Bounds on LiHe₂H⁶⁺ (line, R = 2 bohr) carried over from other molecules

Two electrons move in the continuum around fixed nuclei: He(1), Li, H and He(2) lie on a line in that order, with spacing R, where R = 2. In atomic units Ĥ = h₁ + h₂ + 1/r₁₂, with h = −∇²/2 − 2/r_He(1) − 3/r_Li − 1/r_H − 2/r_He(2). Energies omit the nuclear repulsion, 2/2 + 3/2 + 6/2 + 2/4 + 6/4 + 4/6 ≈ 8.167. The point group is C∞v, of whose rotations about the z axis only multiples of 45° are used to sort the states. How well do certified results for other charges and sizes bound the energy E of its lowest singlet and triplet, with no new integral?

Bounds are rounded outwards (lower ones down, upper ones up), with L/κ and its weighted sum rounded down and the cost of missing charge up. Percentages come from the printed numbers.

Let another molecule have the certified lower bound L, and fit on some of these centres when enlarged κ times. Scaling gives κT − ΣZ/r + 1/r₁₂ ≥ L/κ with its charges Z, where T is the kinetic energy. From a library of solved molecules of comparable charge and size, a linear program picks some, with weights w that use no more repulsion than Ĥ has (Σw ≤ 1), and leave a share t = 1 − Σwκ ≥ 0 of T. If charges totalling z are missing once w is rounded down, they and tT are bounded like a hydrogenic atom, which costs z²/t for singlets and 5z²/(8t) for triplets. Then E is at least Σ wL/κ less that cost. Each row names a molecule, its charges and the centres that it is put on, and κ is the first two centres' distance here over that in the molecule (rounded up if irrational).

singlets of diatomics | L | κ | Z at He(1) | Z at Li | Z at H | Z at He(2) | L/κ | w
Be₂⁶⁺ (4, 4) on He(1), Li | −18.805 | 2/2.5 = 0.8 | 4 | 4 | 0 | 0 | −23.507 | 0.5
Be₂⁶⁺ (4, 4) on Li, He(2) | −18.805 | 4/2.5 = 1.6 | 0 | 4 | 0 | 4 | −11.754 | 0.25
Be₂⁶⁺ (4, 4) on H, He(2) | −18.805 | 2/2.5 = 0.8 | 0 | 0 | 4 | 4 | −23.507 | 0.25
weighted sum |  | 1 | 2 | 3 | 1 | 2 | −20.5688 | 1

No charge is missing, so E ≥ −20.5688.

singlets of up to three centres | L | κ | Z at He(1) | Z at Li | Z at H | Z at He(2) | L/κ | w
BeLiH⁶⁺ (3, 1, 4) on He(1), Li, He(2) | −16.666 | 2/1 = 2 | 3 | 1 | 0 | 4 | −8.333 | 1/52
LiHe₂⁵⁺ (3, 2, 2) on He(2), H, Li | −10.387 | 2/2 = 1 | 0 | 2 | 2 | 3 | −10.387 | 5/13
BeHeH⁵⁺ (4, 1, 2) on He(2), H, Li | −15.660 | 2/2 = 1 | 0 | 2 | 1 | 4 | −15.660 | 9/52
BeLi⁵⁺ (4, 3) on He(1), Li | −16.063 | 2/2.5 = 0.8 | 4 | 3 | 0 | 0 | −20.079 | 1/13
BeLi⁵⁺ (4, 3) on He(2), H | −16.063 | 2/2.5 = 0.8 | 0 | 0 | 3 | 4 | −20.079 | 1/52
B₂⁸⁺ (5, 5) on He(1), Li | −29.508 | 2/2 = 1 | 5 | 5 | 0 | 0 | −29.508 | 17/52
weighted sum |  | 1 | 2 | 3 | 1 | 2 | −18.4432 | 1

No charge is missing, so E ≥ −18.4432.

singlets of up to four centres | L | κ | Z at He(1) | Z at Li | Z at H | Z at He(2) | L/κ | w
BeLiHe⁷⁺ (4, 2, 3) on Li, H, He(2) | −18.381 | 2/1.5 = 4/3 | 0 | 4 | 2 | 3 | −13.786 | 0.033
Be₃¹⁰⁺ (4, 4, 4) on He(1), Li, H | −27.140 | 2/1.25 = 1.6 | 4 | 4 | 4 | 0 | −16.963 | 0.022
LiHeH₂⁵⁺ (2, 1, 3, 1) on He(2), H, Li, He(1) | −9.683 | 2/2.5 = 0.8 | 1 | 3 | 1 | 2 | −12.104 | 0.168
He₃H⁵⁺ (2, 2, 1, 2) on He(1), Li, H, He(2) | −6.536 | 2/2.5 = 0.8 | 2 | 2 | 1 | 2 | −8.170 | 0.46
Li₂H₂⁶⁺ (3, 1, 3, 1) on He(2), H, Li, He(1) | −11.924 | 2/2 = 1 | 1 | 3 | 1 | 3 | −11.924 | 0.213
NC¹¹⁺ (7, 6) on Li, He(1) | −56.939 | 2/1 = 2 | 6 | 7 | 0 | 0 | −28.470 | 0.101
weighted sum |  | 0.9966 | 1.995 | 2.99 | 0.995 | 1.994 | −12.0351 | 0.997

With z = 0.005 + 0.01 + 0.005 + 0.006 and t = 0.0034, E ≥ −12.0351 − 0.1989 = −12.2340. From above, the library's best singlet trial function for this shape, that of CH₃⁷⁺ (1, 6, 1, 1) on He(1), Li, H, He(2), with κ = 2, has T ≤ 32.398, 1/r₁₂ ≤ 3.438 and Σ1/r ≥ 1.999 at He(1), 11.373 at Li, 2.004 at H and 1.000 at He(2), so E ≤ 32.398/2² + (3.438 − 2·1.999 − 3·11.373 − 2.004 − 2·1.000)/2 ≤ −11.242.

triplets of diatomics | L | κ | Z at He(1) | Z at Li | Z at H | Z at He(2) | L/κ | w
BeHe⁴⁺ (4, 2) on He(2), H | −11.689 | 2/3 = 2/3 | 0 | 0 | 2 | 4 | −17.534 | 0.017
BeLi⁵⁺ (4, 3) on Li, He(1) | −14.909 | 2/2.5 = 0.8 | 3 | 4 | 0 | 0 | −18.637 | 0.425
BeLi⁵⁺ (4, 3) on He(2), H | −14.909 | 2/2.5 = 0.8 | 0 | 0 | 3 | 4 | −18.637 | 0.252
BLi⁶⁺ (5, 3) on He(2), H | −19.815 | 2/2.5 = 0.8 | 0 | 0 | 3 | 5 | −24.769 | 0.068
B₂⁸⁺ (5, 5) on Li, He(2) | −29.508 | 4/2 = 2 | 0 | 5 | 0 | 5 | −14.754 | 0.114
C₂¹⁰⁺ (6, 6) on He(1), Li | −43.352 | 2/1.5 = 4/3 | 6 | 6 | 0 | 0 | −32.514 | 0.12
weighted sum |  | 1493/1500 | 1.995 | 2.99 | 0.994 | 1.986 | −20.1833 | 0.996

With z = 0.005 + 0.01 + 0.006 + 0.014 and t = 7/1500, E ≥ −20.1833 − 0.1641 = −20.3474.

triplets of up to three centres | L | κ | Z at He(1) | Z at Li | Z at H | Z at He(2) | L/κ | w
BeHeH⁵⁺ (4, 1, 2) on He(2), H, Li | −12.305 | 2/2 = 1 | 0 | 2 | 1 | 4 | −12.305 | 1/3
Be₃¹⁰⁺ (4, 4, 4) on Li, H, He(2) | −26.610 | 2/1.25 = 1.6 | 0 | 4 | 4 | 4 | −16.632 | 1/6
BeLi⁵⁺ (4, 3) on He(1), Li | −14.909 | 2/2.5 = 0.8 | 4 | 3 | 0 | 0 | −18.637 | 1/3
Be₂⁶⁺ (4, 4) on He(1), Li | −18.805 | 2/2.5 = 0.8 | 4 | 4 | 0 | 0 | −23.507 | 1/6
weighted sum |  | 1 | 2 | 3 | 1 | 2 | −17.0039 | 1

No charge is missing, so E ≥ −17.0039.

triplets of up to four centres | L | κ | Z at He(1) | Z at Li | Z at H | Z at He(2) | L/κ | w
He₃H⁵⁺ (2, 2, 1, 2) on He(1), Li, H, He(2) | −6.503 | 2/2.5 = 0.8 | 2 | 2 | 1 | 2 | −8.129 | 1
weighted sum |  | 0.8 | 2 | 2 | 1 | 2 | −8.1290 | 1

With z = 1 and t = 0.2, E ≥ −8.1290 − 3.1250 = −11.2540. From above, the library's best triplet trial function for this shape, that of He₂H₂⁴⁺ (2, 2, 1, 1) on He(1), Li, H, He(2), with κ = 0.8, has T ≤ 4.044, 1/r₁₂ ≤ 0.401 and Σ1/r ≥ 2.401 at He(1), 2.413 at Li, 0.610 at H and 0.336 at He(2), so E ≤ 4.044/0.8² + (0.401 − 2·2.401 − 3·2.413 − 0.610 − 2·0.336)/0.8 ≤ −9.833.

Solving this system directly shows the losses. In brackets is each bound's distance from the direct upper bound, relative to the ionization energy (the ion's ground energy, from a separate trial function, less this level's upper bound: −6.503 + 11.297 = 4.794 for ¹Σ⁺, −6.503 + 10.099 = 3.596 for ³Σ⁺):

spin | direct enclosure | direct, without electron repulsion | carried lower bounds | carried upper bound
singlet | [−11.2974637, −11.2974426] | −13.010 (36%) | −20.5688 (193%), −18.4432 (149%), −12.2340 (20%) | −11.242 (1.2%)
triplet | [−10.099806, −10.099414] | −10.646 (15%) | −20.3474 (285%), −17.0039 (192%), −11.2540 (32%) | −9.833 (7.4%)